Single positivity conditions for spinless fermions on an infinite chain of linked triangles

The c are fermion operators, and n = c†c. The number of particles is free. H is the sum of h over all shifts of the site numbers by multiples of 3. Enclose the ground-state energy per cell, e₀, for
  (a) h = −3n₁ − 3n₂ − 3n₃ + 3n₁n₂ + 3n₁n₃ + 3n₂n₃ + 3n₃n₄ − (c†₁c₂ + c†₁c₃ + c†₂c₃ + c†₃c₄ + h.c.)
  (b) h = −n₁ − n₂ − n₃ + 2n₁n₂ + 2n₁n₃ + 2n₂n₃ + 2n₃n₄ − (c†₁c₂ + c†₁c₃ + c†₂c₃ + c†₃c₄ + h.c.)

Bounds are rounded outwards (lower ones down, upper ones up). Percentages come from the rounded numbers as printed.

(a) H is unchanged by complex conjugation and shifts. Average the ground state over the group that these generate, and write ≃ between operators that then have equal means. Then h ≃ −3n₁ − 3n₂ − 3n₃ − 2c†₁c₂ − 2c†₁c₃ − 2c†₂c₃ − 2c†₃c₄ + 3n₁n₂ + 3n₁n₃ + 3n₂n₃ + 3n₃n₄. The aim is to write this as a constant plus positive multiples of operators P with ⟨P⟩ ≥ 0. Below, |A|² is A†A. The standard conditions D, Q and G are A†A for A made of cc, c†c† and c†c, while T1 and T2 are A†A + AA† for ccc and c†cc.

With inequalities on single sites and bonds, the operators are
  P₁ = n₁n₂ (D)
  P₂ = (1 − n₁)(1 − n₂) = 1 − n₁ − n₂ + n₁n₂ (Q)
  P₃ = |n₁(1 − n₂) − c†₁c₂|² = n₁ + n₂ − 2n₁n₂ − (c†₁c₂ + h.c.) ≃ n₁ + n₂ − 2c†₁c₂ − 2n₁n₂
  P₄ = n₁n₃ (D)
  P₅ = (1 − n₁)(1 − n₃) = 1 − n₁ − n₃ + n₁n₃ (Q)
  P₆ = |n₁(1 − n₃) − c†₁c₃|² = n₁ + n₃ − 2n₁n₃ − (c†₁c₃ + h.c.) ≃ n₁ + n₃ − 2c†₁c₃ − 2n₁n₃
  P₇ = n₂n₃ (D)
  P₈ = (1 − n₂)(1 − n₃) = 1 − n₂ − n₃ + n₂n₃ (Q)
  P₉ = |n₂(1 − n₃) − c†₂c₃|² = n₂ + n₃ − 2n₂n₃ − (c†₂c₃ + h.c.) ≃ n₂ + n₃ − 2c†₂c₃ − 2n₂n₃
  P₁₀ = n₃n₄ (D)
  P₁₁ = |n₃(1 − n₄) − c†₃c₄|² = n₃ + n₄ − 2n₃n₄ − (c†₃c₄ + h.c.) ≃ n₁ + n₃ − 2c†₃c₄ − 2n₃n₄
Then 2h ≃ 5P₁ + 5P₂ + 2P₃ + 3P₄ + 7P₅ + 2P₆ + 5P₇ + 5P₈ + 2P₉ + 10P₁₀ + 2P₁₁ − 17, so e₀ ≥ −17/2 = −8.5.

Allowing triangles too, the new operators are
  P₁₂ = |c†₁ + c†₂ + c†₃|² = 3 − n₁ − n₂ − n₃ − (c†₁c₂ + c†₁c₃ + c†₂c₃ + h.c.) ≃ 3 − n₁ − n₂ − n₃ − 2c†₁c₂ − 2c†₁c₃ − 2c†₂c₃
  P₁₃ = |c₁ − 2c₂ + c₃|² = n₁ + 4n₂ + n₃ − (2c†₁c₂ − c†₁c₃ + 2c†₂c₃ + h.c.) ≃ n₁ + 4n₂ + n₃ − 4c†₁c₂ + 2c†₁c₃ − 4c†₂c₃
  P₁₄ = |2c†₁ + c†₂ + 2c†₃|² = 9 − 4n₁ − n₂ − 4n₃ − (2c†₁c₂ + 4c†₁c₃ + 2c†₂c₃ + h.c.) ≃ 9 − 4n₁ − n₂ − 4n₃ − 4c†₁c₂ − 8c†₁c₃ − 4c†₂c₃
  P₁₅ = n₁n₂n₃ + (1 − n₁)(1 − n₂)(1 − n₃) = 1 − n₁ − n₂ − n₃ + n₁n₂ + n₁n₃ + n₂n₃ (T1)
Then 15h ≃ 75P₁₀ + 15P₁₁ + 5P₁₂ + 2P₁₃ + 3P₁₄ + 45P₁₅ − 87, so e₀ ≥ −29/5 = −5.8.

For an upper bound, take the state (unnormalized; a ket lists its sites' occupations, and its own creation operators stand in the order of those sites), repeated every three sites:
  3|100⟩ + 4|010⟩ + 3|001⟩ on sites 1, 2 and 3, with ⟨c†₁c₂⟩ = ⟨c†₂c₃⟩ = 6/17, ⟨c†₁c₃⟩ = ⟨n₃⟩ = ⟨n₁⟩ = 9/34, ⟨n₁n₂⟩ = ⟨n₁n₃⟩ = ⟨n₂n₃⟩ = 0, ⟨n₂⟩ = 8/17
The blocks are created one after another. Between two of them, hopping has mean 0, and densities are independent. This gives −4·(6/17) − 2·(9/34) = −33/17 from the hopping, 3·(9/34)·(9/34) = 243/1156 from the interaction and −6·(9/34) − 3·(8/17) = −3 from the site terms. So ⟨h⟩ = −5469/1156 ≤ −4.7309.

Hence −5.8 ≤ e₀ ≤ −4.7309, a gap of 55% of the energy that the trial state gains by hopping (1.941). A ring of 12 sites gives −4.865 (uncertified).

(b) Average as before. Then h ≃ −n₁ − n₂ − n₃ − 2c†₁c₂ − 2c†₁c₃ − 2c†₂c₃ − 2c†₃c₄ + 2n₁n₂ + 2n₁n₃ + 2n₂n₃ + 2n₃n₄.

With inequalities on single sites and bonds, the operators are
  P₁ = n₁n₂ (D)
  P₂ = (1 − n₁)(1 − n₂) = 1 − n₁ − n₂ + n₁n₂ (Q)
  P₃ = |n₁(1 − n₂) − c†₁c₂|² = n₁ + n₂ − 2n₁n₂ − (c†₁c₂ + h.c.) ≃ n₁ + n₂ − 2c†₁c₂ − 2n₁n₂
  P₄ = n₁n₃ (D)
  P₅ = (1 − n₁)(1 − n₃) = 1 − n₁ − n₃ + n₁n₃ (Q)
  P₆ = |n₁(1 − n₃) − c†₁c₃|² = n₁ + n₃ − 2n₁n₃ − (c†₁c₃ + h.c.) ≃ n₁ + n₃ − 2c†₁c₃ − 2n₁n₃
  P₇ = n₂n₃ (D)
  P₈ = (1 − n₂)(1 − n₃) = 1 − n₂ − n₃ + n₂n₃ (Q)
  P₉ = |n₂(1 − n₃) − c†₂c₃|² = n₂ + n₃ − 2n₂n₃ − (c†₂c₃ + h.c.) ≃ n₂ + n₃ − 2c†₂c₃ − 2n₂n₃
  P₁₀ = n₃n₄ (D)
  P₁₁ = |n₃(1 − n₄) − c†₃c₄|² = n₃ + n₄ − 2n₃n₄ − (c†₃c₄ + h.c.) ≃ n₁ + n₃ − 2c†₃c₄ − 2n₃n₄
Then 2h ≃ 5P₁ + 3P₂ + 2P₃ + 3P₄ + 5P₅ + 2P₆ + 5P₇ + 3P₈ + 2P₉ + 8P₁₀ + 2P₁₁ − 11, so e₀ ≥ −11/2 = −5.5.

Allowing triangles too, the new operators are
  P₁₂ = |n₁(1 − n₂) − 2c†₁c₂|² = n₁ + 4n₂ − 5n₁n₂ − (2c†₁c₂ + h.c.) ≃ n₁ + 4n₂ − 4c†₁c₂ − 5n₁n₂
  P₁₃ = |2n₂(1 − n₃) − c†₂c₃|² = 4n₂ + n₃ − 5n₂n₃ − (2c†₂c₃ + h.c.) ≃ 4n₂ + n₃ − 4c†₂c₃ − 5n₂n₃
  P₁₄ = |c†₁ + c†₂ + c†₃|² = 3 − n₁ − n₂ − n₃ − (c†₁c₂ + c†₁c₃ + c†₂c₃ + h.c.) ≃ 3 − n₁ − n₂ − n₃ − 2c†₁c₂ − 2c†₁c₃ − 2c†₂c₃
  P₁₅ = n₁n₂n₃ + (1 − n₁)(1 − n₂)(1 − n₃) = 1 − n₁ − n₂ − n₃ + n₁n₂ + n₁n₃ + n₂n₃ (T1)
Then 5h ≃ 5P₁ + 4P₄ + 2P₆ + 5P₇ + 20P₁₀ + 5P₁₁ + P₁₂ + P₁₃ + 3P₁₄ + 10P₁₅ − 19, so e₀ ≥ −19/5 = −3.8.

For an upper bound, take the state, repeated every three sites:
  4|100⟩ + 5|010⟩ + 4|001⟩ on sites 1, 2 and 3, with ⟨c†₁c₂⟩ = ⟨c†₂c₃⟩ = 20/57, ⟨c†₁c₃⟩ = ⟨n₃⟩ = ⟨n₁⟩ = 16/57, ⟨n₁n₂⟩ = ⟨n₁n₃⟩ = ⟨n₂n₃⟩ = 0, ⟨n₂⟩ = 25/57
This gives −4·(20/57) − 2·(16/57) = −112/57 from the hopping, 2·(16/57)·(16/57) = 512/3249 from the interaction and −2·(16/57) − 25/57 = −1 from the site terms. So ⟨h⟩ = −9121/3249 ≤ −2.8073.

Hence −3.8 ≤ e₀ ≤ −2.8073, a gap of 51% of the energy that the trial state gains by hopping (1.965). A ring of 12 sites gives −2.932.